Barta and Temple with polynomials for a quadratic-plus-quartic potential in a disc

(a) A particle in the unit disc, with ψ = 0 on the boundary, has H = −∇² + V with V = 12r⁴ − 12r² (ħ²/2m = 1). E₀ is its lowest energy with angular momentum ℓ = 1. Enclose E₀.
(b) As in (a), with V = 30r⁴ − 12r².

Bounds are rounded outwards (lower ones down, upper ones up), the second level without V is rounded down, and energy variances are rounded up. Gaps and percentages come from the rounded numbers as printed.

(a) Writing ψ = re^(iθ)f(r) makes f a radial function in 4 dimensions, with ∇²f = f″ + 3f′/r and weight r³.

If f > 0 inside, Barta's inequality gives E₀ ≥ inf U, where U = Hf/f.

For f = (1 − r²)(1 − r²/2) = 1 − 3r²/2 + r⁴/2, Hf = 12 − 24r² + 30r⁴ − 24r⁶ + 6r⁸, and
  (2 − r²)(U − 45/4) = 3/2 − 51r²/4 + 36r⁴ − 12r⁶ = (r² − 1/4)²(24 − 12r²) + 6r⁴ ≥ 0
so E₀ ≥ 45/4 = 11.25.

For f = (1 − r²)(1 − 11r²/16 + r⁴/8) = 1 − 27r²/16 + 13r⁴/16 − r⁶/8, Hf = 27/2 − 63r²/2 + 153r⁴/4 − 30r⁶ + 45r⁸/4 − 3r¹⁰/2, and
  (16 − 11r² + 2r⁴)(U − 299/25) = 616/25 − 3911r²/25 + 7502r⁴/25 − 156r⁶ + 24r⁸ = (r² − 7/20)²[(1 − r²)(576/5 − 24r²) + 169/2] + 707/4000 + 201r²/500 ≥ 0
so E₀ ≥ 299/25 = 11.96.

Without V the second level of this sector is j² > 49, with j the second zero of the Bessel function of order 1. As
  V + 3 = 3 − 12r² + 12r⁴ = 12(r² − 1/2)² ≥ 0
H's second level is E₁ ≥ 49 − 3 = 46 = ρ. If E₁ ≥ ρ, then (H − E₀)(H − ρ) ≥ 0, so a state of mean energy η < ρ and variance σ² gives Temple's bounds η − σ²/(ρ − η) ≤ E₀ ≤ η.

For f = 1 − 7r²/4 + 11r⁴/12 − r⁶/6, (H − 12)f = 2 − 13r² + 30r⁴ − 30r⁶ + 13r⁸ − 2r¹⁰. Averaging over the normalized measure, ⟨rⁿ⟩ = 4/(n + 4). Then
  ‖f‖² = ⟨1 − 7r²/2 + 235r⁴/48 − 85r⁶/24 + 205r⁸/144 − 11r¹⁰/36 + r¹²/36⟩ = 1 − 7/3 + 235/96 − 17/12 + 205/432 − 11/126 + 1/144 = 557/6048
  (f, (H − 12)f) = ⟨2 − 33r²/2 + 655r⁴/12 − 379r⁶/4 + 571r⁸/6 − 229r¹⁰/4 + 245r¹²/12 − 4r¹⁴ + r¹⁶/3⟩ = 2 − 11 + 655/24 − 379/10 + 571/18 − 229/14 + 245/48 − 8/9 + 1/15 = 13/336
  ‖(H − 12)f‖² = ⟨4 − 52r² + 289r⁴ − 900r⁶ + 1732r⁸ − 2146r¹⁰ + 1732r¹² − 900r¹⁴ + 289r¹⁶ − 52r¹⁸ + 4r²⁰⟩ = 4 − 104/3 + 289/2 − 360 + 1732/3 − 4292/7 + 433 − 200 + 289/5 − 104/11 + 2/3 = 83/2310
so η = 12 + (13/336)/(557/6048) = 6918/557 and σ² = (83/2310)/(557/6048) − (234/557)² < 0.214. Thus E₀ ≥ 6918/557 − 0.214/(46 − 6918/557) > 12.4137.

So 12.4137 ≤ E₀ ≤ 12.4202, a gap of 0.044% of the kinetic energy (14.7). Numerically (uncertified) E₀ ≈ 12.41603. On the same scale the lower bounds 11.2500, 11.9600 and 12.4137 miss it by 7.9%, 3.1% and 0.016%, and the upper by 0.028%.

(b) For f = (1 − r²)(1 − r²/2) = 1 − 3r²/2 + r⁴/2, Hf = 12 − 24r² + 48r⁴ − 51r⁶ + 15r⁸, and
  (2 − r²)(U − 117/10) = 3/5 − 123r²/10 + 72r⁴ − 30r⁶ = (r² − 1/10)²(60 − 30r²) + 6r⁴ ≥ 0
so E₀ ≥ 117/10 = 11.7.

For f = (1 − r²)(1 − 53r²/50 + 19r⁴/50) = 1 − 103r²/50 + 36r⁴/25 − 19r⁶/50, Hf = 412/25 − 1164r²/25 + 1824r⁴/25 − 1977r⁶/25 + 1194r⁸/25 − 57r¹⁰/5, and
  (1 − r)(1 + r)(50 − 53r² + 19r⁴)(U − 29/2) = 99 − 1669r²/2 + 2604r⁴ − 7357r⁶/2 + 2388r⁸ − 570r¹⁰ = (r² − 1/3)²[(r² − 5/6)²(1058 − 570r²) + (92735/774 − 352r²/3)] + (3362/387)(r² − 28/41)² ≥ 0
so E₀ ≥ 29/2 = 14.5.

As
  V + 6/5 = 6/5 − 12r² + 30r⁴ = 30(r² − 1/5)² ≥ 0
H's second level is E₁ ≥ 49 − 6/5 > 47 = ρ.

For f = 1 − 2r² + 4r⁴/3 − r⁶/3, (H − 15)f = 1 − 14r² + 50r⁴ − 71r⁶ + 44r⁸ − 10r¹⁰. Averaging over the normalized measure, ⟨rⁿ⟩ = 4/(n + 4). Then
  ‖f‖² = ⟨1 − 4r² + 20r⁴/3 − 6r⁶ + 28r⁸/9 − 8r¹⁰/9 + r¹²/9⟩ = 1 − 8/3 + 10/3 − 12/5 + 28/27 − 16/63 + 1/36 = 293/3780
  (f, (H − 15)f) = ⟨1 − 16r² + 238r⁴/3 − 190r⁶ + 772r⁸/3 − 628r¹⁰/3 + 307r¹²/3 − 28r¹⁴ + 10r¹⁶/3⟩ = 1 − 32/3 + 119/3 − 76 + 772/9 − 1256/21 + 307/12 − 56/9 + 2/3 = −1/252
  ‖(H − 15)f‖² = ⟨1 − 28r² + 296r⁴ − 1542r⁶ + 4576r⁸ − 8352r¹⁰ + 9721r¹² − 7248r¹⁴ + 3356r¹⁶ − 880r¹⁸ + 100r²⁰⟩ = 1 − 56/3 + 148 − 3084/5 + 4576/3 − 16704/7 + 9721/4 − 4832/3 + 3356/5 − 160 + 50/3 = 13/420
so η = 15 + (−1/252)/(293/3780) = 4380/293 and σ² = (13/420)/(293/3780) − (15/293)² < 0.397. Thus E₀ ≥ 4380/293 − 0.397/(47 − 4380/293) > 14.9364.

So 14.9364 ≤ E₀ ≤ 14.9489, a gap of 0.084% of the kinetic energy (14.8). Numerically (uncertified) E₀ ≈ 14.94350. On the same scale the lower bounds 11.7000, 14.5000 and 14.9364 miss it by 22%, 3.0% and 0.048%, and the upper by 0.036%.